The magnetization curve of a spin-½ Heisenberg strip with four sites and one heptagon per cell

Each cell n ∈ ℤ has spins aₙ, bₙ, cₙ and dₙ of length ½ (ħ = 1), and

H = H₀ − h Sᶻ_total, with H₀ = Σₙ [aₙ·bₙ + bₙ·cₙ + 0.5 (aₙ·dₙ + dₙ·cₙ₊₁) + cₙ·aₙ₊₁].

Bound M, the ground state's Sᶻ per cell, for h ≥ 0.

Bounds on energies, M and h are rounded outwards (lower ones down, upper ones up). Widths come from the printed bounds.

Let e(h) be the ground-state energy per cell. At h = 1.6, the translates of

K = 0.4 a₁·b₁ + 0.6 a₂·b₂ + 0.6 b₁·c₁ + 0.4 b₂·c₂ + 0.5 a₁·d₁ + 0.5 d₁·c₂ + c₁·a₂ − 0.5 aᶻ₁ − 1.1 aᶻ₂ − 0.8 bᶻ₁ − 0.8 bᶻ₂ − 1.1 cᶻ₁ − 0.5 cᶻ₂ − 1.6 dᶻ₁

add up to H. The lowest sectors of K begin at −2.597 for total Sᶻ = ½ (35 states), −2.619 for 3/2 (21), −2.560 for 5/2 (7) and −2.2 for 7/2 (1). So e(1.6) ≥ −2.619.

Below, L ≤ e comes in the same way from clusters of up to ten spins, with the best added operator that cancels between translates. These are separate certificates, which are not printed, and L(1.6) = −2.5889 improves on the bound from K. A matrix-product state with ⟨H₀⟩ ≤ ε and magnetization m (both rounded safely) gives e ≤ U = ε − hm, rounded up. Reversing all spins shows that M ≥ 0 for h > 0. A ground state at h is a trial state at h′, so (h′ − h)M ≤ U(h) − L(h′), and the best h′ on each side gives the last column. A cluster certificate proves M = 2 for h > 2.176.

h | ε | m | U | L | proved M
0 | −1.472 | 0 | −1.472 | −1.524 | within ±0.33
0.2 | −1.4338 | 0.3333 | −1.5004 | −1.538 | 0 to 0.60
0.4 | −1.3937 | 0.5 | −1.5937 | −1.623 | 0.27 to 0.70
0.6 | −1.3332 | 0.6251 | −1.7082 | −1.738 | 0.42 to 0.79
0.8 | −1.2676 | 0.7189 | −1.8427 | −1.873 | 0.54 to 0.88
1 | −1.1724 | 0.8241 | −1.9965 | −2.021 | 0.64 to 0.98
1.2 | −0.9812 | 1 | −2.1812 | −2.1908 | 0.80 to 1.02
1.4 | −0.9812 | 1 | −2.3812 | −2.3864 | 0.952 to 1.039
1.6 | −0.9812 | 1 | −2.5812 | −2.5889 | 0.97 to 1.19
1.8 | −0.5743 | 1.2373 | −2.8014 | −2.819 | 1.06 to 1.41
2 | −0.164 | 1.4528 | −3.0696 | −3.082 | 1.25 to 1.66
2.2 | 1 | 2 | −3.4 | −3.4 | 2

The trial energy −0.9812 − h exceeds L(1.2) by at most 0.0096 and L(1.6) by at most 0.0077, so 1 − 0.0096/(h − 1.2) ≤ M ≤ 1 + 0.0077/(1.6 − h) in between. For 1.3 ≤ h ≤ 1.5, this keeps M within 0.90 to 1.08, where 1 is 1/2 of saturation. The trial state at h = 1.2 has, averaged over n, ⟨aᶻₙ⟩ = 0.081, ⟨bᶻₙ⟩ = 0.356, ⟨cᶻₙ⟩ = 0.081, ⟨dᶻₙ⟩ = 0.481, ⟨aₙ·bₙ⟩ = −0.195, ⟨bₙ·cₙ⟩ = −0.195, ⟨aₙ·dₙ⟩ = −0.027, ⟨dₙ·cₙ₊₁⟩ = −0.027 and ⟨cₙ·aₙ₊₁⟩ = −0.565.

At h = 1.4, the rows 1.2 and 1.6 give (−2.1908 + 2.3812)/0.2 ≤ M ≤ (−2.3812 + 2.5889)/0.2. That interval depends on the cluster (a run of sites in the order a₁, b₁, c₁, d₁, a₂, …) as follows.

best of up to three clusters of each length, by the sum of both L | L(1.2) | L(1.6) | M(1.4) | width, as a part of saturation | time
c₁…d₂ | −2.375 | −2.668 | 0.03 to 1.44 | 71% | 0.09 s
b₁…d₂ | −2.233 | −2.617 | 0.74 to 1.18 | 22% | 0.2 s
a₁…d₂ | −2.214 | −2.6 | 0.83 to 1.10 | 14% | 0.3 s
a₁…a₃ | −2.202 | −2.5903 | 0.89 to 1.05 | 8.0% | 1 s
first table (up to 10 spins) | −2.1908 | −2.5889 | 0.952 to 1.039 | 4.4% | 6 s

The rounded table can't prove an exactly flat plateau, but it limits how wide one can be. A state of magnetization M has ⟨H₀⟩ ≥ L + hM for every row of the first table. To be a ground state it must lie at or below every trial energy, which is possible only between the fields listed here for chosen values of M.

M | ⟨H₀⟩ ≥ | lowest h | highest h
0 | −1.524 | 0 | (−1.3937 + 1.524)/0.5 ≤ 0.27
1 | −0.9864 | (−0.9864 + 1.1724)/(1 − 0.8241) ≥ 1.05 | (−0.5743 + 0.9864)/(1.2373 − 1) ≤ 1.74